Ground state of 17 particles with the inverse-cube repulsion 1/r³ on a ring torus

17 identical classical particles lie on the torus (ρ − 1.5)² + z² = 1 (ρ is the distance from the z axis). Each of the 136 pairs adds v = 1/r³, with r the straight-line distance. Enclose the lowest energy E₀ over all configurations.

Bounds are rounded outwards (lower ones down, upper ones up). Gaps come from the printed bounds.

The tangent in r² at r = 3.64 gives v ≥ 0.051836 − 0.0023474r² (rounded outwards). All points lie in a ball of squared radius 6.25, so Σ_pairs r² ≤ 1806.25, and E₀ ≥ 2.80. A regular 17-gon at ρ = 2.5 has the distances 0.919, 1.806, 2.632, 3.368, 3.99, 4.476, 4.809, 4.979. Unrounded, they give v = 1.29, 0.170, 0.0548, 0.0262, 0.0157, 0.0112, 0.00899, 0.00810, so E₀ ≤ 27.0.

The best of 600 numerical descents (point group C2), with its particles grouped by place on the meridian, and with distances and energies from the unrounded positions:
particles | ρ | z | azimuths φ (°) | nearest r | Σv within
4 | 1.47 to 1.64 | 0.99 to 1 | 64 155 241 318 | 1.59 to 1.67 | 0.4683
9 | 2.38 to 2.5 | −0.47 to 0.47 | 0 38 75 112 154 197 238 281 324 | 1.59 to 1.67 | 2.0589
4 | 1.47 to 1.64 | −1 to −0.99 | 11 117 194 281 | 1.59 to 1.67 | 0.4683
Pairs between rows add 3.0288 (1 with 2), 0.8334 (1 with 3), 3.0288 (2 with 3). The total, verified and rounded up, gives E₀ ≤ 9.887.

Let K(x, x′) = Σ_m K_m(s, s′) cos m(φ − φ′), s being the place on the meridian. If each K_m is a positive semidefinite form in a few functions of s, then Σ_ij K, with i = j included, is a sum of squares. Subtracting it and sharing the one-body terms among the pairs gives E₀ ≥ 136 min [v − 2K(x, x′) + W(x) + W(x′)] with W = −K(x, x)/16. With functions adapted to the trial configuration above, a semidefinite program picks K at sampled positions, and the minimum is then bounded rigorously on small cells that cover all positions. Its dual, the relaxed optimum, is a pair distribution that no configuration need have. The table gives its (uncertified) particle count and mean z in zones cut midway between the rows above. Gaps are relative to 17a|v′(a)| = 11.6, with a = 1.64 the median nearest distance.
functions for m = 0, 1, … | relaxed optimum | lower bound | gap | seconds
4 2 1 | 0.02 at 0.87, 16.96 at 0.01, 0.02 at −0.85 | 5.08 | 41% | 4.1
6 3 2 1 1 | 5 at 0.88, 6.49 at 0.05, 5.51 at −0.87 | 8.17 | 15% | 4.3
8 5 4 3 2 2 1 | 4.95 at 0.92, 7.09 at ≈0, 4.96 at −0.92 | 9.611 | 2.4% | 5.5
10 8 7 5 5 4 3 2 1 1 | 4.08 at 0.99, 8.81 at ≈0, 4.11 at −0.99 | 9.797 | 0.78% | 5.7
12 11 11 9 7 7 6 5 4 3 2 2 1 1 | 4.15 at 0.99, 8.72 at ≈0, 4.13 at −0.99 | 9.824 | 0.54% | 11

Of the best kernel's gap of 0.063 (with shares from unrounded values), 37% is the trial's Σ_ij K, led by m = 1 (17%) and m = 2 (12%). Passing from sampled positions to whole cells loses 14%, and the rest is pairs above the minimum.

In all, 9.824 ≤ E₀ ≤ 9.887, a gap of 0.54% against the tangent's 61%.